Counting the levels of a cored logarithmic potential

In the continuum in three dimensions, H = −∇² + V(r) (ħ = 1, mass ½), with V(r) = 2 ln(1 + r²). For E = 9, 8 and 6.4, limit the number N(ℓ) of levels below E with angular momentum ℓ, and the total Σ(2ℓ + 1)N(ℓ).

Limits and their constants are rounded outwards to the digits shown (lower ones down, upper ones up), before being turned into whole counts. The tables' limits and the percentages come from the printed numbers.

In t = ln r, N(ℓ) counts the levels of −d²/dt² − q below −λ², where λ = ℓ + ½ and q = r²(E − V). At E = 9, q = 9r² − 2r² ln(1 + r²), which peaks at r ≈ 5.8 and vanishes at 9.43. As q ≤ 64.27 ≤ 8.5², only ℓ ≤ 7 can count (Hardy). Each nodal interval needs its own share of ∫q₊^p dt, where q₊ = max(q, 0) (Bargmann for p = 1, otherwise Glaser–Martin–Grosse–Thirring):
∫q₊ dt ≈ 84.517, times 1/2, gives N ≤ 42.26/λ
∫q₊² dt ≈ 3728.7, times 3/16, gives N ≤ 699.2/λ³
∫q₊⁴ dt ≈ 1.0715×10⁷, times 945/8192, gives N ≤ 1237000/λ⁷
∫√q₊ dt ≈ 15.768, times 2/π, gives N ≤ 10.04, as V is monotonic (Calogero–Cohn)
Solvable wells in t, with y ∝ r^b, give both limits. Morse's c + A(2y − y²) has ⌈(√A − √(λ² − c))/|b| − ½⌉ levels. Pöschl and Teller's c + Ay/(1 + y)² has ⌈(√(A + b²/4) − 2√(λ² − c))/b − ½⌉ levels. A negative count means none. Interval arithmetic proves:
(a) Aimed at ℓ = 0, y = (r/5.8)^(3/2) allows q ≥ −1.38 + 65(2y − y²), so N ≥ ⌈4.874 − 2√(λ² + 1.38)/3⌉.
(b) Aimed at ℓ = 5, y = (r/5.2)⁴ allows q ≤ 22.14 + 200y/(1 + y)², so N ≤ ⌈3.071 − √(λ² − 22.14)/2⌉ for λ² > 22.14.
(c) Aimed at ℓ = 0, y = r/5.8 allows q ≤ 65(2y − y²), so N ≤ ⌈7.563 − λ⌉.
The table has the three integral limits that depend on λ, which are to be rounded down, and the lettered ones, which are to be rounded up. Then come the range that all the limits prove, Calogero and Cohn's included, and the true N from a validated node count.
ℓ | p=1 | p=2 | p=4 | (a) | (b) | (c) | proved | N
0 | 84.6 | 5600 | 159000000 | 4.02 | none | 7.07 | 5–8 | 5
1 | 28.2 | 208 | 72400 | 3.60 | none | 6.07 | 4–7 | 4
2 | 16.91 | 44.8 | 2030 | 3.03 | none | 5.07 | 4–6 | 4
3 | 12.1 | 16.4 | 193 | 2.41 | none | 4.07 | 3–5 | 3
4 | 9.40 | 7.68 | 33.2 | 1.77 | none | 3.07 | 2–4 | 2
5 | 7.69 | 4.21 | 8.13 | 1.12 | 1.65 | 2.07 | 2 | 2
6 | 6.51 | 2.55 | 2.53 | 0.47 | 0.83 | 1.07 | 1 | 1
7 | 5.64 | 1.66 | 0.93 | −0.19 | 0.16 | 0.07 | 0 | 0
The total, 111, is bracketed by 5 + 12 + 20 + 21 + 18 + 22 + 13 = 111 and 8 + 21 + 30 + 35 + 36 + 22 + 13 = 165. For ℓ ≤ 7, Bargmann alone allows 643, and all the integrals 293. Numerically, as λ rises from ½, N drops at λ ≈ 1.002, 2.727, 4.315, 5.829 and 7.296. These have Σλ ≈ 21.169 and Σλ³ ≈ 688.06, which are 50% and 98% of their Lieb–Thirring limits, 42.26 and 699.2.

At E = 8, q = 2r²(4 − ln(1 + r²)), which peaks at r ≈ 4.5 and vanishes at 7.32. As q ≤ 38.22 ≤ 6.5², only ℓ ≤ 5 can count. The integrals are about 49.598, 1303.6, 1327000 and 11.994, so N ≤ 24.80/λ, 244.5/λ³, 153100/λ⁷ and 7.64.
(a) Aimed at ℓ = 0, y = (r/4.5)^(3/2) allows q ≥ −1.15 + 39(2y − y²), so N ≥ ⌈3.663 − 2√(λ² + 1.15)/3⌉.
(b) Aimed at ℓ = 4, y = (r/4.1)⁴ allows q ≤ 13.73 + 112y/(1 + y)², so N ≤ ⌈2.193 − √(λ² − 13.73)/2⌉ for λ² > 13.73.
(c) Aimed at ℓ = 0, y = (r/3.3)^(5/2) allows q ≤ 0.23 + 200y/(1 + y)², so N ≤ ⌈5.179 − 4√(λ² − 0.23)/5⌉.
ℓ | p=1 | p=2 | p=4 | (a) | (b) | (c) | proved | N
0 | 49.6 | 1960 | 19600000 | 2.87 | none | 5.07 | 3–6 | 4
1 | 16.6 | 72.5 | 8970 | 2.43 | none | 4.05 | 3–5 | 3
2 | 9.92 | 15.7 | 251 | 1.84 | none | 3.22 | 2–4 | 2
3 | 7.09 | 5.71 | 23.8 | 1.22 | none | 2.41 | 2–3 | 2
4 | 5.52 | 2.69 | 4.10 | 0.57 | 0.92 | 1.60 | 1 | 1
5 | 4.51 | 1.47 | 1.01 | −0.08 | 0.17 | 0.80 | 0–1 | 0
The total, 46, is bracketed by 3 + 9 + 10 + 14 + 9 = 45 and 6 + 15 + 20 + 21 + 9 + 11 = 82.

At E = 6.4, q = 2r²(3.2 − ln(1 + r²)), which peaks at r ≈ 3.0 and vanishes at 4.85. As q ≤ 16.16 ≤ 4.5², only ℓ ≤ 3 can count. The integrals are about 20.333, 226.13, 41201 and 7.5777, so N ≤ 10.17/λ, 42.40/λ³, 4753/λ⁷ and 4.83.
(a) Aimed at ℓ = 0, y = (r/3)^(3/2) allows q ≥ −0.91 + 17(2y − y²), so N ≥ ⌈2.248 − 2√(λ² + 0.91)/3⌉.
(b) Aimed at ℓ = 2, y = (r/2.7)³ allows q ≤ 2.28 + 60y/(1 + y)², so N ≤ ⌈2.130 − 2√(λ² − 2.28)/3⌉ for λ² > 2.28.
(c) Aimed at ℓ = 0, y = (r/2.4)^(5/2) allows q ≤ 0.15 + 76y/(1 + y)², so N ≤ ⌈3.023 − 4√(λ² − 0.15)/5⌉.
ℓ | p=1 | p=2 | p=4 | (a) | (b) | (c) | proved | N
0 | 20.4 | 340 | 609000 | 1.52 | none | 2.78 | 2–3 | 2
1 | 6.78 | 12.6 | 279 | 1.06 | none | 1.87 | 2 | 2
2 | 4.07 | 2.72 | 7.79 | 0.46 | 0.81 | 1.05 | 1 | 1
3 | 2.91 | 0.99 | 0.74 | −0.18 | 0.03 | 0.25 | 0 | 0
The total, 13, is bracketed by 2 + 6 + 5 = 13 and 3 + 6 + 5 = 14.